The order of the low levels of H₈⁶⁺ (regular octagon, R = 3 bohr)

Two electrons move in the continuum around fixed nuclei: H(1), H(2), H(3), H(4), H(5), H(6), H(7) and H(8) go round a regular octagon of side R, where R = 3. In atomic units Ĥ = h₁ + h₂ + 1/r₁₂, with h = −∇²/2 − 1/r_H(1) − 1/r_H(2) − 1/r_H(3) − 1/r_H(4) − 1/r_H(5) − 1/r_H(6) − 1/r_H(7) − 1/r_H(8). Energies omit the nuclear repulsion, 8·1/3 + 8·1/5.543 + 8·1/7.243 + 4·1/7.839 ≈ 5.725. The point group is D8h, with H(1) at (3.92, 0, 0) and the others placed by symmetry. Levels are numbered 1¹A₁g, 2¹A₁g, … in each sector. How much of their order can be proved?

Bounds are rounded outwards (lower ones down, upper ones up). Gaps come from the printed numbers.

The states of h below −1.36 are counted by the eigenvalues above 1 of its Birman–Schwinger kernel. Expanding that in 1632 Sturmians, with a bound on the rest, shows that eigenvalue number 15 is at most 0.988, so there are only 14: 2×a₁g + 2×e₁u + e₂g + e₃u + b₁g + a₂u + e₁g. Gaussian orbitals |i⟩ approximate those. Bounds on their residuals prove h ≥ Σ eᵢ|i⟩⟨i| − 1.36(1 − P), where P projects on all 14. These are the main ones used below, with their radius about the centre of charge and their e:

orbital | √⟨r²⟩ | e
1a₁g | 3.65 | −2.0985
1e₁u | 3.81 | −2.0402
1e₂g | 3.98 | −1.9160
1e₃u | 4.13 | −1.7542
1b₁g | 4.2 | −1.6453

Without repulsion a configuration has its bare energy, the sum of its e. A state with an electron outside P is only known to lie above −2.0985 − 1.36 = −3.4585, a ceiling on every bound from these orbitals. Bazley's projection restores part of the repulsion: by Cauchy–Schwarz, 1/r₁₂ is at least the operator that is (Q r₁₂ Q)⁻¹ on a set Q of configurations and 0 elsewhere, so that replacement lowers every level. Here Q holds all 196 products, and the true Ĥ in the same space gives upper bounds (25 s). Each gap is relative to the level's distance below the one-electron ion at −2.098.

level | leading configuration (uncertified) | its bare energy | lower | upper | gap
1¹A₁g | (1a₁g)² 74% | −2.0985 − 2.0985 = −4.1970 | −4.000 | −3.997 | 0.16%
1³E₁u | 1a₁g 1e₁u 96% | −2.0985 − 2.0402 = −4.1387 | −3.972 | −3.969 | 0.16%
1¹E₂g | (1e₁u)² 67% | −2.0402 − 2.0402 = −4.0804 | −3.903 | −3.901 | 0.11%
1³A₂g | (1e₁u)² 95% | −2.0402 − 2.0402 = −4.0804 | −3.882 | −3.878 | 0.22%
1¹E₁u | 1a₁g 1e₁u 66% | −2.0985 − 2.0402 = −4.1387 | −3.878 | −3.872 | 0.34%
1³E₂g | 1a₁g 1e₂g 94% | −2.0985 − 1.9160 = −4.0145 | −3.818 | −3.812 | 0.35%
1³E₃u | 1e₁u 1e₂g 94% | −2.0402 − 1.9160 = −3.9562 | −3.801 | −3.798 | 0.18%
2¹A₁g | (1e₁u)² 51% | −2.0402 − 2.0402 = −4.0804 | −3.787 | −3.775 | 0.72%
2³E₁u | 1e₁u 1e₂g 91% | −2.0402 − 1.9160 = −3.9562 | −3.741 | −3.734 | 0.43%
1¹E₃u | 1e₁u 1e₂g 51% | −2.0402 − 1.9160 = −3.9562 | −3.730 | −3.723 | 0.43%
2¹E₂g | 1a₁g 1e₂g 41% | −2.0985 − 1.9160 = −4.0145 | −3.723 | −3.708 | 0.93%
1¹B₁g | (1e₂g)² 58% | −1.9160 − 1.9160 = −3.8320 | −3.674 | −3.670 | 0.25%
1¹B₂g | (1e₂g)² 61% | −1.9160 − 1.9160 = −3.8320 | −3.674 | −3.670 | 0.25%
2¹E₁u | 1e₁u 1e₂g 47% | −2.0402 − 1.9160 = −3.9562 | −3.660 | −3.635 | 1.6%
2³E₃u | 1a₁g 1e₃u 82% | −2.0985 − 1.7542 = −3.8527 | −3.644 | −3.633 | 0.72%
1³B₁g | 1e₁u 1e₃u 67% | −2.0402 − 1.7542 = −3.7944 | −3.628 | −3.624 | 0.26%
1³B₂g | 1e₁u 1e₃u over 99% | −2.0402 − 1.7542 = −3.7944 | −3.611 | −3.600 | 0.73%
2³A₂g | (1e₂g)² 89% | −1.9160 − 1.9160 = −3.8320 | −3.609 | −3.596 | 0.87%
2¹B₁g | 1a₁g 1b₁g 66% | −2.0985 − 1.6453 = −3.7438 | −3.589 | −3.581 | 0.54%

The same calculation puts every other level at −3.576 or above, so exactly 5·1 + 5·2 + 4·3 + 5·6 = 57 states lie lower, counting each level's spin and spatial degeneracy. The proved order is 1¹A₁g < 1³E₁u < 1¹E₂g < {1³A₂g, 1¹E₁u} < 1³E₂g < 1³E₃u < 2¹A₁g < 2³E₁u < {1¹E₃u, 2¹E₂g} < {1¹B₁g, 1¹B₂g} < {2¹E₁u, 2³E₃u} < 1³B₁g < {1³B₂g, 2³A₂g} < 2¹B₁g, with overlapping enclosures in braces. Repulsion puts 1³E₃u below 2¹A₁g, although 1e₁u 1e₂g starts 0.1242 above (1e₁u)².

Separate Temple–Lehmann bounds with correlated Gaussians narrow 1¹A₁g to [−3.99876, −3.99771], 1³E₁u to [−3.970437, −3.970165] and 1¹E₂g to [−3.902136, −3.901485].

Where one configuration makes up at least half of both a triplet and a singlet of the same symmetry, the best of these enclosures test Hund's rule. The means are those of the pure configuration in each spin:

configuration | levels | ⟨r₁₂⟩ | ⟨1/r₁₂⟩ | singlet − triplet | lower level
1a₁g 1e₁u | 1³E₁u, 1¹E₁u | 6.12, 3.57 | 0.178, 0.388 | [0.092165, 0.098437] | triplet
1e₁u 1e₂g | 1³E₃u, 1¹E₃u | 6.44, 3.67 | 0.169, 0.388 | [0.068, 0.078] | triplet